Casimir bounds for Fe₁₁ as an 11-site fragment of the triangular lattice

All 11 sites are Fe³⁺ (s = 5/2). H = Σ J Sᵢ·Sⱼ over 18 bonds (model values, cm⁻¹):
J = 60 on 1–5, 2–7, 3–4, 3–7, 5–6, 5–8, 7–9, 7–10, 10–11
J = 30 on 2–6, 6–9
J = 20 on 1–2, 1–6, 2–3, 6–7, 6–8, 8–9, 9–10
Bound E₀, the lowest of its 3.6×10⁸ energies, by splitting H into solvable pieces.

Bounds, including those in the coupled state's steps, are rounded outwards (lower ones down, upper ones up). Gaps, the slack and its shares come from the printed numbers.

If H is a sum of pieces, E₀ is at least the sum of their lowest eigenvalues. S(A) sums the spins on the sites A, so S(A)² = Σ s(s+1) + 2Σ Sᵢ·Sⱼ. Two such spins of sizes a and b, coupled to c (written a ⊗ b → c), have S(A)·S(B) = [c(c+1) − a(a+1) − b(b+1)]/2. Images are under (1 8)(2 9)(3 10)(4 11).

Minimizing each bond, E₀ ≥ −7×20×(5/2)×(5/2 + 1) − 9×60×(5/2)×(5/2 + 1) − 2×30×(5/2)×(5/2 + 1) = −6475. That would need S₆·S(1,2,5,7,8,9) = −6×8.75 = −52.5, below its minimum −40.

A star is a site with some of its neighbours. A linear program shares the couplings among stars:
  5 S₆·S(1,2,5,7,8,9) ≥ −5×(5/2)×(15 + 1) = −200
  10 S₆·S(1,2,7,8,9) ≥ −10×(5/2)×(25/2 + 1) = −337.5
  5 S₁·S(2,5,6) ≥ −5×(5/2)×(15/2 + 1) = −106.25; likewise S₈·S(5,6,9)
  15 S₂·S(1,6,7) ≥ −15×(5/2)×(15/2 + 1) = −318.75; likewise S₉·S(6,7,8)
  55 S₅·S(1,6,8) ≥ −55×(5/2)×(15/2 + 1) = −1168.75
  20 S₇·S(2,3,9) ≥ −20×(5/2)×(15/2 + 1) = −425; likewise S₇·S(2,9,10)
  5 S₇·S(2,6,9) ≥ −5×(5/2)×(15/2 + 1) = −106.25
  20 S₃·S(2,4) ≥ −20×(5/2)×(5 + 1) = −300; likewise S₁₀·S(9,11)
  40 S₃·S(4,7) ≥ −40×(5/2)×(5 + 1) = −600; likewise S₁₀·S(7,11)
Pairs in several pieces get their full J: 15 + 5 = 20 on 1–2; 55 + 5 = 60 on 1–5, 5–6; 10 + 2×5 = 20 on 1–6, 6–7; 15 + 10 + 5 = 30 on 2–6; 2×20 + 15 + 5 = 60 on 2–7; 40 + 20 = 60 on 3–4, 3–7 (and pairs equivalent by symmetry). So E₀ ≥ −200 − 337.5 − 2×106.25 − 2×318.75 − 1168.75 − 2×425 − 106.25 − 2×300 − 2×600 = −5312.5. No weights do better: ⟨Sᵢ·Sⱼ⟩ = −6.875 on 1–2, 1–6, 2–6, 6–8, 6–9, 8–9; −7.5 on 1–5, 2–7, 5–8, 7–9; −6.25 on 2–3, 3–7, 5–6, 6–7, 7–10, 9–10; −8.75 on 3–4, 10–11 obeys all such inequalities at this energy. But it makes S(1,2,6)² = 26.25 + 2×(−3×6.875) = −15, below its minimum 0.75.

Adding triangles:
  60 S₅·S(1,6,8) ≥ −60×(5/2)×(15/2 + 1) = −1275
  10 S(1,2,6)² ≥ 10×(1/2)×(3/2) = 7.5; likewise S(6,8,9)²
  10 S(2,3,7)² ≥ 10×(1/2)×(3/2) = 7.5; likewise S(7,9,10)²
  5 S(2,6,7)² ≥ 5×(1/2)×(3/2) = 3.75; likewise S(6,7,9)²
  40 S₃·S(4,7) ≥ −40×(5/2)×(5 + 1) = −600; likewise S₁₀·S(7,11)
  30 S₇·S(2,9) ≥ −30×(5/2)×(5 + 1) = −450
  20 S₃·S₄ ≥ −20×(5/2)×(5/2 + 1) = −175; likewise S₁₀·S₁₁
Pairs in several pieces get their full J: 20 + 10 = 30 on 2–6; 30 + 20 + 10 = 60 on 2–7; 40 + 20 = 60 on 3–4, 3–7; 2×10 = 20 on 6–7 (and pairs equivalent by symmetry). Subtract the squares' s(s+1) terms, 150×8.75 = 1312.5. So E₀ ≥ −1275 + 2×7.5 + 2×7.5 + 2×3.75 − 2×600 − 450 − 2×175 − 1312.5 = −4550. Bicliques such as S(1,6)·S(2,5) gain nothing.

S(A)², S(B)² and S(A)·S(B) commute, so mixed pieces are solvable too, bonded or not:
  −4.8 S(2,3)·S(7,9,10) + 0.8 S(2,3)² + 4.4 S(7,9,10)² is least at 5 ⊗ 5/2 → 15/2: −4.8×12.5 + 0.8×30 + 4.4×8.75 = 2.5 [2 images]
  36 S₇·S(2,3,9,10) + 4.8 S(2,3,9,10)² is least at 5/2 ⊗ 9 → 13/2: 36×(−25) + 4.8×90 = −468
  20 S₂·S(1,6,7) + 3.3 S(1,6,7)² is least at 5/2 ⊗ 15/2 → 5: 20×(−21.25) + 3.3×63.75 = −214.625 [2 images]
  60 S₅·S(1,6,8) + 10 S(1,6,8)² is least at 5/2 ⊗ 15/2 → 5: 60×(−21.25) + 10×63.75 = −637.5
  −6.6 S₁·S(6,7) + 1.7 S(6,7)² is least at 5/2 ⊗ 4 → 13/2: −6.6×10 + 1.7×20 = −32 [2 images]
  20 S₃·S(4,7) ≥ −20×(5/2)×(5 + 1) = −300; likewise S₁₀·S(7,11)
  10 S₆·S(2,9) ≥ −10×(5/2)×(5 + 1) = −150
  −20 S₁·S₈ ≥ −20×(5/2)×(5/2) = −125
  40 S₃·S₄ ≥ −40×(5/2)×(5/2 + 1) = −350; likewise S₁₀·S₁₁
Pairs in several pieces get their full J: 20 + 6.6 − 6.6 = 20 on 1–6; 6.6 − 6.6 = 0 on 1–7; 20 − 20 = 0 on 1–8; 9.6 + 8.8 + 1.6 = 20 on 2–3; 20 + 10 = 30 on 2–6; 36 + 20 + 8.8 − 4.8 = 60 on 2–7, 3–7; 9.6 − 2×4.8 = 0 on 2–9, 2–10, 3–10; 40 + 20 = 60 on 3–4; 2×6.6 + 2×3.4 = 20 on 6–7 (and pairs equivalent by symmetry). Subtract the squares' s(s+1) terms, 105.4×8.75 = 922.25. So E₀ ≥ 2×2.5 − 468 − 2×214.625 − 637.5 − 2×32 − 2×300 − 150 − 125 − 2×350 − 922.25 = −4091.

Any state's mean energy bounds E₀ from above. A collinear state with 2, 3, 5, 9, 10 down frustrates 1–6, 2–3, 6–7, 6–8, 9–10 and gives −9×375 − 2×187.5 − 2×125 + 5×125 = −3375. In a coupled state Sᵢ acts as gᵢS(A) (projection theorem), with g = 1 at first. Joining A to B adds the energy K times the product S(A)·S(B), where K = Σ J gᵢgⱼ over the bonds between them:
  Align S(1,6,8) to 15/2: g = 1/3, inner bonds 2×20×6.25 = 250.
  Align S(2,9) to 5: g = 1/2.
  Align S(3,10) to 5: g = 1/2.
  Align S(4,7,11) to 15/2: g = 1/3.
  S(3,10) with S(4,7,11), 5 ⊗ 15/2 → 5/2: product (8.75 − 30 − 63.75)/2 = −42.5, K = 4×60×(1/3)×(1/2) = 40, energy −1700; g scales by (30 − 42.5)/8.75 = −10/7 and 17/7.
  S(1,6,8) with S₅, 15/2 ⊗ 5/2 → 5: product (30 − 63.75 − 8.75)/2 = −21.25, K = 3×60×(1/3) = 60, energy −1275; g scales by (63.75 − 21.25)/30 = 17/12 and −5/12.
  S(1,5,6,8) with S(3,4,7,10,11), 5 ⊗ 5/2 → 15/2: product (63.75 − 30 − 8.75)/2 = 12.5, K = 20×(17/36)×(17/21) = 1445/189, energy 36125/378; g scales by (30 + 12.5)/63.75 = 2/3 and 1/3.
  S(1,3…8,10,11) with S(2,9), 15/2 ⊗ 5 → 5/2: product (8.75 − 63.75 − 30)/2 = −42.5, K = 2×20×(17/54)×(1/2) + 2×20×(−5/21)×(1/2) + 2×30×(17/54)×(1/2) + 2×60×(17/63)×(1/2) = 5135/189, energy < −1154.69.
So E₀ ≤ 250 − 1700 − 1275 + 36125/378 − 1154.69 < −3784.1, with S = 5/2.

method | certified E₀ | relative gap to −3916.9
18 bonds | ≥ −6475.0 | 65%
+ 125 stars | ≥ −5312.5 | 36%
+ 8 triangles | ≥ −4550.0 | 16%
+ 8 bicliques | ≥ −4550.0 | 16%
14 pieces as above | ≥ −4091.0 | 4.4%
best mixed pieces found on pairs, ≤ 6 connected sites, stars or bicliques (0.5 s) | ≥ −4085.0 | 4.3%
SDP, ⟨O†O⟩ ≥ 0 for O linear in the spins (31 moments, <0.1 s) | ≥ −4725.1 | 21%
SDP, O quadratic (827 moments, 0.7 s) | ≥ −3929.4 | 0.32%
collinear | ≤ −3375.0 | 14%
coupled | ≤ −3784.1 | 3.4%
matrix-product state (80 multiplets kept, S = 5/2, 3 s) | ≤ −3916.9 | 0

Uncertified ⟨Sᵢ·Sⱼ⟩, averaged over images, in the matrix-product state (coupled state in brackets): −6.78 (−6.69) on 1–2, −7.09 (−7.08) on 1–5, 6.07 (6.25) on 1–6, 4.70 (5.06) on 2–3, −6.99 (−6.69) on 2–6, −6.53 (−5.73) on 2–7, −8.06 (−7.08) on 3–4, −6.24 (−7.08) on 3–7, −6.90 (−7.08) on 5–6, 5.39 (4.78) on 6–7. The last split's slack, −3916.9 + 4091 = 174.1, divides among its pieces by how far their means in that state (from unrounded correlations) exceed their minima:
piece | mean | minimum | share with images
40 S₃·S₄ | −322.4 | −350 | 32%
−4.8 S(2,3)·S(7,9,10) + 0.8 S(2,3)² + 4.4 S(7,9,10)² | 27.2 | 2.5 | 28%
20 S₃·S(4,7) | −286 | −300 | 16%
20 S₂·S(1,6,7) + 3.3 S(1,6,7)² | −207.9 | −214.625 | 8%
10 S₆·S(2,9) | −140 | −150 | 6%
−6.6 S₁·S(6,7) + 1.7 S(6,7)² | −27.9 | −32 | 5%
36 S₇·S(2,3,9,10) + 4.8 S(2,3,9,10)² | −461.4 | −468 | 4%
−20 S₁·S₈ | −123.0 | −125 | 1%
60 S₅·S(1,6,8) + 10 S(1,6,8)² | −636.58 | −637.5 | 1%
Rounding makes the shares total 101%.